Ground-state phase diagram of the Ising model on the cubic lattice of linked octahedra

The infinite cubic lattice of linked octahedra consists of the integer points (x, y, z) with exactly two coordinates divisible by 3, with metric R² = x² + y² + z². Each site has a spin σ = ±1, and H = Σ J σᵢσⱼ, counting each pair once, with couplings labelled by symmetry class.

class | R² | example | pairs per site
1 | 1 | (1,0,0) to (2,0,0) | 1/2
2 | 2 | (1,0,0) to (0,1,0) | 2
4 | 5 | (2,0,0) to (0,1,0) | 4
5 | 8 | (2,0,0) to (0,2,0) | 2

Bound the ground-state energy per site, E₀, for all real J₁, J₂, J₄ and J₅.

With spatial averages C = ⟨σᵢσⱼ⟩, the energy per site is E = (1/2)J₁C₁ + 2J₂C₂ + 4J₄C₄ + 2J₅C₅. An inequality that holds in every state of a small cluster can be averaged over all the cluster's symmetry images. That makes it a linear constraint on these moments in any configuration, periodic or not. Below, a, b, c, … are the values on a cluster's sites, in order, and brackets give the classes of their pairs.

On the triangle a (1,0,0), b (2,0,0), c (0,1,0) [ab in class 1; ac in 2; bc in 4], ⟨(b+c−a)²⟩ = 3 − 2C₁ − 2C₂ + 2C₄ ≥ 1, as the sum is odd, so L₁ = 1 − C₁ − C₂ + C₄ ≥ 0.
On the triangle a (1,0,0), b (2,0,0), c (0,2,0) [ab in 1; ac in 4; bc in 5], (a−b+c)² ≥ 1 gives L₂ = 1 − C₁ + C₄ − C₅ ≥ 0.
On (2,0,0), (0,2,0), (0,0,1) [ac, bc in 4; ab in 5], (a+b−c)² ≥ 1 gives L₃ = 1 − 2C₄ + C₅ ≥ 0.
On (2,0,0), (0,2,0), (0,0,2) [all pairs in class 5], (a+b+c)² ≥ 1 gives L₄ = 1 + 3C₅ ≥ 0.
On the sites of L₃, (a+b+c)² ≥ 1 gives L₅ = 1 + 2C₄ + C₅ ≥ 0.
On (2,0,0), (0,1,0), (0,0,1) [bc in 2; ab, ac in 4], (b+c−a)² ≥ 1 gives L₆ = 1 + C₂ − 2C₄ ≥ 0.
On the sites of L₆, (a+b+c)² ≥ 1 gives L₇ = 1 + C₂ + 2C₄ ≥ 0.
On (1,0,0), (0,1,0), (0,0,1) [all pairs in class 2], (a+b+c)² ≥ 1 gives L₈ = 1 + 3C₂ ≥ 0.
On the sites of L₁, (a+b−c)² ≥ 1 gives L₉ = 1 + C₁ − C₂ − C₄ ≥ 0.
On the sites of L₂, (a+b−c)² ≥ 1 gives L₁₀ = 1 + C₁ − C₄ − C₅ ≥ 0.
On a (1,0,0), b (2,0,0), c (0,1,0), d (0,2,0), e (0,0,2) [ab, cd in 1; ac in 2; ad, ae, bc, ce in 4; bd, be, de in 5], ⟨(b+d+e−a−c)²⟩ = 5 − 4C₁ + 2C₂ − 8C₄ + 6C₅ ≥ 1, so L₁₁ = 2 − 2C₁ + C₂ − 4C₄ + 3C₅ ≥ 0.
On a (1,0,0), b (2,0,0), c (0,1,0), d (0,2,0), e (0,0,1) [ab, cd in 1; ac, ae, ce in 2; ad, bc, be, de in 4; bd in 5], ⟨(a−b+c−d+e)²⟩ = 5 − 4C₁ + 6C₂ − 8C₄ + 2C₅ ≥ 1, so L₁₂ = 2 − 2C₁ + 3C₂ − 4C₄ + C₅ ≥ 0.
On the sites of L₁₁, ⟨(a+b+c+d+e)²⟩ = 5 + 4C₁ + 2C₂ + 8C₄ + 6C₅ ≥ 1, so L₁₃ = 2 + 2C₁ + C₂ + 4C₄ + 3C₅ ≥ 0.
On the sites of L₁₂, ⟨(a+b+c+d+e)²⟩ = 5 + 4C₁ + 6C₂ + 8C₄ + 2C₅ ≥ 1, so L₁₄ = 2 + 2C₁ + 3C₂ + 4C₄ + C₅ ≥ 0.

These enclose a polytope with 10 vertices. As E is linear, its least value at a vertex bounds E₀ from below.

vertex | k with Lₖ = 0 | C₁ | C₂ | C₄ | C₅ | E
I | 1, 2, 3, 6, 9, 10, 11, 12 | 1 | 1 | 1 | 1 | (J₁ + 4J₂ + 8J₄ + 4J₅)/2
II | 1, 2, 4, 5, 7, 8, 11, 12 | 1 | −1/3 | −1/3 | −1/3 | (3J₁ − 4J₂ − 8J₄ − 4J₅)/6
III | 4, 5, 7, 8, 13, 14 | 1/3 | −1/3 | −1/3 | −1/3 | (J₁ − 4J₂ − 8J₄ − 4J₅)/6
IV | 1, 3, 4, 9, 11 | 1/3 | 1 | 1/3 | −1/3 | (J₁ + 12J₂ + 8J₄ − 4J₅)/6
V | 2, 6, 8, 10, 12 | 1/3 | −1/3 | 1/3 | 1 | (J₁ − 4J₂ + 8J₄ + 12J₅)/6
VI | 1, 4, 5, 9, 13 | −1/3 | 1 | −1/3 | −1/3 | (12J₂ − J₁ − 8J₄ − 4J₅)/6
VII | 3, 4, 6, 8, 11, 12 | −1/3 | −1/3 | 1/3 | −1/3 | (8J₄ − J₁ − 4J₂ − 4J₅)/6
VIII | 2, 7, 8, 10, 14 | −1/3 | −1/3 | −1/3 | 1 | (12J₅ − J₁ − 4J₂ − 8J₄)/6
IX | 1, 2, 5, 7, 9, 10, 13, 14 | −1 | 1 | −1 | 1 | (4J₂ + 4J₅ − J₁ − 8J₄)/2
X | 3, 4, 6, 8, 9, 10, 13, 14 | −1 | −1/3 | 1/3 | −1/3 | (8J₄ − 3J₁ − 4J₂ − 4J₅)/6

Periodic structures realize these:
I: σ = +1 everywhere.
II: σ = −1 only where y ≡ 1, 2 mod 3 (6-site cell).
III: σ = −1 only at (0,1,0), (0,0,1), (0,0,2), with periods (3,0,0), (0,3,0), (0,0,3) (6-site cell).
IV: σ = −1 only where z ≡ 0, 1, 5 mod 6 (12-site cell).
V: σ = −1 only where z ≡ 0 mod 2 (12-site cell).
VI: σ = −1 only where y + z ≡ 0, 1, 5 mod 6 (12-site cell).
VII: σ = −1 only at (0,0,−1), (2,0,0), (0,0,1), (1,0,3), with periods (3,3,0), (3,0,3), (0,3,3) (12-site cell).
VIII: σ = −1 only where y + z ≡ 0 mod 2 (12-site cell).
IX: σ = −1 only where x + y + z ≡ 0 mod 2 (12-site cell).
X: σ = −1 only at (0,0,−1), (0,−1,0), (2,0,0), (0,2,0), (0,0,1), (1,0,3), with periods (3,3,0), (3,0,3), (0,3,3) (12-site cell).

As all 10 are realized, the bound is always exact. A realized vertex is a ground state wherever no adjacent vertex (in brackets) is lower, for example:
VIII: J₁ ≥ 4J₅ (II), J₁ ≥ 8J₅ (III), J₁ + 8J₄ ≥ 0 (V), 8J₂ ≥ J₁ + 8J₄ (IX), 8J₄ ≥ J₁ + 8J₅ (X).
IX: J₁ + 8J₄ ≥ 0 (I), 3J₁ + 8J₄ ≥ 8J₂ + 8J₅ (II), J₁ + 4J₄ ≥ 4J₂ + 4J₅ (III), J₁ + 8J₄ ≥ 8J₅ (VI), J₁ + 8J₄ ≥ 8J₂ (VIII), 2J₄ ≥ J₂ + J₅ (X).
X: 3J₁ + 8J₂ + 8J₄ + 8J₅ ≥ 0 (I), J₁ ≥ 4J₄ (III), J₁ + 4J₂ ≥ 0 (IV), J₁ + 4J₅ ≥ 0 (V), J₁ + 8J₂ ≥ 8J₄ (VI), J₁ ≥ 0 (VII), J₁ + 8J₅ ≥ 8J₄ (VIII), J₂ + J₅ ≥ 2J₄ (IX).

The last table starts from the box in which each moment has its own range, and admits the Lₖ by cluster size. It counts the region's vertices and those that a structure realizes. The searches whose results were kept took 0.5 s.

inequalities | vertices | realized | relative volume
none | 16 | 2 | 13.5
up to 3 sites | 14 | 8 | 1.28
up to 5 sites | 10 | 10 | 1.00